Barta's bound for the XY model on a 16-site fragment of the honeycomb lattice

For 16 spins 1/2, H = Σ (SᵢˣSⱼˣ + SᵢʸSⱼʸ) over 17 bonds: 1–2, 2–4, 3–4, 3–7, 4–8, 5–6, 5–9, 6–10, 7–11, 8–9, 8–12, 9–13, 10–14, 11–12, 12–15, 13–14, 15–16. Bound the lowest energy E with total Sᶻ = 0, and the step from E to the lowest energy with Sᶻ = 1.

Bounds are rounded outwards (lower ones down, upper ones up) unless marked “about”, and the stars' minima are rounded down. Errors and the step's range come from the printed bounds.

Rotating the sublattice {1,4,6,7,9,12,14,16} by π about z (Marshall) makes every exchange element −1/2, so E ≥ min Hψ/ψ for any ψ > 0 on the 12,870 configurations with 8 spins down. If a counts antiparallel bonds, ψ = 1 has Hψ/ψ = −0.5a. As a is at most 17 and averages 17×2×8×8/(16×15) = 136/15, −8.5 ≤ E ≤ −4.533.

Take ψ = tᵃ with t = 1.2. Exchanging an antiparallel bond's spins adds −½t^(the change in a) to the diagonal energy. The worst configuration at each a:
a | configurations | down spins of the worst | Hψ/ψ
17 | 2 | {2,3,5,8,10,11,13,15} | −½(2t⁻¹ + 6t⁻² + 6t⁻³ + 3t⁻⁴) ≥ −5.377
16 | 6 | {2,3,6,8,9,11,14,15} | −½(4t⁻¹ + 8t⁻² + 4t⁻³) ≥ −5.602
15 | 30 | {1,4,5,7,10,12,13,15} | −½(t + 1 + 4t⁻¹ + 7t⁻² + 2t⁻³) ≥ −5.776
14 | 126 | {2,4,5,7,10,12,13,15} | −½(2t + 2 + 4t⁻¹ + 6t⁻²) ≥ −5.950
13 | 366 | {1,3,4,5,10,12,13,15} | −½(t² + 2t + 2 + 4t⁻¹ + 4t⁻²) ≥ −5.976
12 | 960 | {2,4,5,6,7,12,13,15} | −½(t² + 3t + 3 + 3t⁻¹ + 2t⁻²) ≥ −5.965
11 | 1658 | {1,3,6…10,15} | −½(2t² + 3t + 3 + 3t⁻¹) ≥ −5.990
10 | 2136 | {2…6,12,13,15} | −½(3t² + 4t + 2 + t⁻¹) ≥ −5.977
9 | 2542 | {2,4,6,8,10,11,12,13} | −½(2t³ + 3t² + t + 1 + t⁻¹ + t⁻²) ≥ −5.752
8 | 2180 | {1,3,4,6,8,10,12,15} | −½(t⁴ + t³ + 3t² + 2t + t⁻¹) ≥ −5.678
7 | 1530 | {2,4,6,8,10,11,12,14} | −½(t⁴ + 2t³ + 3t² + t) ≥ −5.525
6 | 894 | {1,2,4,6,8,10,11,12} | −½(t⁴ + 2t³ + 3t²) ≥ −4.925
5 | 338 | {3…10} | −½(t⁴ + 2t³ + 2t²) ≥ −4.205
4 | 84 | {1,2,4,5,6,8,9,10} | −½(t⁴ + 2t³ + t²) ≥ −3.485
3 | 14 | {3,5,6,7,9,10,13,14} | −½(t⁴ + t³ + t²) ≥ −2.621
2 | 4 | {1,2,3,4,7,8,11,12} | −½(t⁴ + t³) ≥ −1.901
So E ≥ −5.990. Raising t worsens the row a = 11, and lowering it a = 13. Numerically, those values of a hold 21% and 16% of the true state's weight.

For comparison, a star of d bonds with Sᶻ = m has its lowest level at −Δ/4 − ½√((d+1)²/4 + (Δ² − 1)m²) if |m| ≤ (d − 1)/2, where Δ = 0 is the zz coupling. Its polarized states, at Δd/4, lie higher. H is the sum of the stars of 2 and 3 bonds around {2,3,5,8,10,11,13,15}, with the minima −½√(1.5² − 1×0.5²) and −4/4, so E ≥ −7×0.708 − 1 = −5.956.

The eigenvector certifies −5.36442 ≤ E ≤ −5.36441. Barta's and Rayleigh's bounds, each optimized, with parameters counted after symmetry and errors relative to that upper end:
  tᵃ (1 parameter): −5.981 (11%) and −5.099 (4.9%)
  a factor per bond (9 parameters, 0.1 s): −5.816 (8.4%) and −5.204 (3.0%)
  + pairs at distance 2 (22 parameters, 0.3 s): −5.593 (4.3%) and −5.296 (1.3%)
  + all pairs (48 parameters, 1 s): −5.448 (1.6%) and −5.3621 (0.043%)
Rayleigh's best t is about 1.301, and at its unrounded value Barta's bound is about −6.8.

With 7 spins down, such functions give [−5.33, −5.2303]. So by them alone the step lies between −5.33 + 5.3621 = 0.0321 and −5.2303 + 5.448 = 0.2177. That sector's eigenvector certifies [−5.23389, −5.23388], and the two eigenvectors narrow the difference to [0.13052, 0.13054].